Rydberg blockade on a ring of 30, at detuning Δ = 1

30 atoms are numbered around a ring, and neighbours are blockaded. No such pair may be doubly excited. In units of half the Rabi frequency, H = −Σ σˣᵢ − Δk on the allowed configurations, where k counts excited atoms and Δ = 1. Bound the lowest energy E₀.

Bounds, including those on Hψ/ψ, ⟨k⟩ and the cliques' levels, are rounded outwards (lower ones down, upper ones up). Widths come from the printed bounds.

Keeping the blockade only inside the cliques {1,2}, {3,4}, {5,6}, {7,8}, {9,10}, {11,12}, {13,14}, {15,16}, {17,18}, {19,20}, {21,22}, {23,24}, {25,26}, {27,28}, {29,30} enlarges the space, which can only lower the energy. Each clique is then a superatom whose drive grows as √size, with lowest level −(1 + √(1 + 4×2))/2 = −2, so E₀ ≥ −15×2 = −30. Keeping it inside the larger parts {1…15} and {16…30}, with 1597 and 1597 states, certified diagonalization gives E₀ ≥ −13.343 − 13.343 = −26.686.

Off-diagonal elements are ≤ 0, so E₀ ≥ min Hψ/ψ for any ψ > 0 (Barta). The N(k) configurations with k excitations leave at most F(k) atoms free to be excited. Take ψ = 1ᵏ. Then Hψ/ψ (last column) is lowest for an excited set that leaves the most free:
k | N | F | −k − k − F ≥
0 | 1 | 30 | −30
1 | 30 | 27 | −29
2 | 405 | 25 | −29
3 | 3250 | 23 | −29
4 | 17,250 | 21 | −29
5 | 63,756 | 19 | −29
6 | 168,245 | 17 | −29
7 | 319,770 | 15 | −29
8 | 436,050 | 13 | −29
9 | 419,900 | 11 | −29
10 | 277,134 | 9 | −29
11 | 119,340 | 7 | −29
12 | 30,940 | 5 | −29
13 | 4200 | 3 | −29
14 | 225 | 1 | −29
15 | 2 | 0 | −30
So this ψ gives E₀ ≥ −30.00. From above, ψ = 0.95ᵏ weights the rows by N×0.9025ᵏ ≈ 1, 27.1, 330, 2389, 11,444, 38,173, 90,913, 155,944, 191,917, 166,790, 99,349, 38,610, 9034, 1107, 53.5, 0.429. The unrounded weights give ⟨k⟩ ≥ 8.013, so E₀ ≤ −(1 + 2/0.95)⟨k⟩ ≤ −24.88.

Now let ψ be any function of k. Barta gives E₀ ≥ −29.01 if every ratio r(k) = ψ(k+1)/ψ(k) has F(k)r(k) ≤ 29.01 − k − k/r(k−1). Rounding each down:
  r(0) = 29.01/30 → 0.967
  r(1) = (29.01 − 1 − 1/0.967)/27 → 0.999
  r(2) = (29.01 − 2 − 2/0.999)/25 → 1
  r(3) = (29.01 − 3 − 3/1)/23 → 1
  then 1, 1, 1, 1, 1, 1, 1.001, 1.002, 1.006, 1.029, 1.404
and finally 29.01 − 15 − 15/1.404 ≈ 3.3 ≥ 0. This is a tridiagonal eigenproblem with squared off-diagonals (k+1)F(k) = 30, 54, 75, 92, 105, 114, 119, 120, 117, 110, 99, 84, 65, 42, 15. Rayleigh's upper bound replaces F(k) by its mean (k+1)N(k+1)/N(k), giving 30, 54.0, 72.2, 84.9, 92.4, 95.0, 93.1, 87.3, 78.0, 66.0, 52.1, 37.3, 22.9, 10.5, 2.00.

Barta's and Rayleigh's bounds, each optimized separately, with parameters counted after symmetry and widths relative to the 9.9 that driving provably gains below −15:
  ψ(k), from the two tridiagonal eigenvalues (15 parameters): [−29.01, −24.90], 42%
The larger parts do better from below, and narrow that to [−26.686, −24.90], 18%.

Elsewhere ψ(k) gives [−6.58, −6.46] at Δ = −4, [−20.51, −18.02] at Δ = 0, [−39.63, −34.28] at Δ = 2 and [−300.77, −300.10] at Δ = 20. For large Δ the ends approach −15Δ − 15/Δ and −15Δ − 2.00/Δ.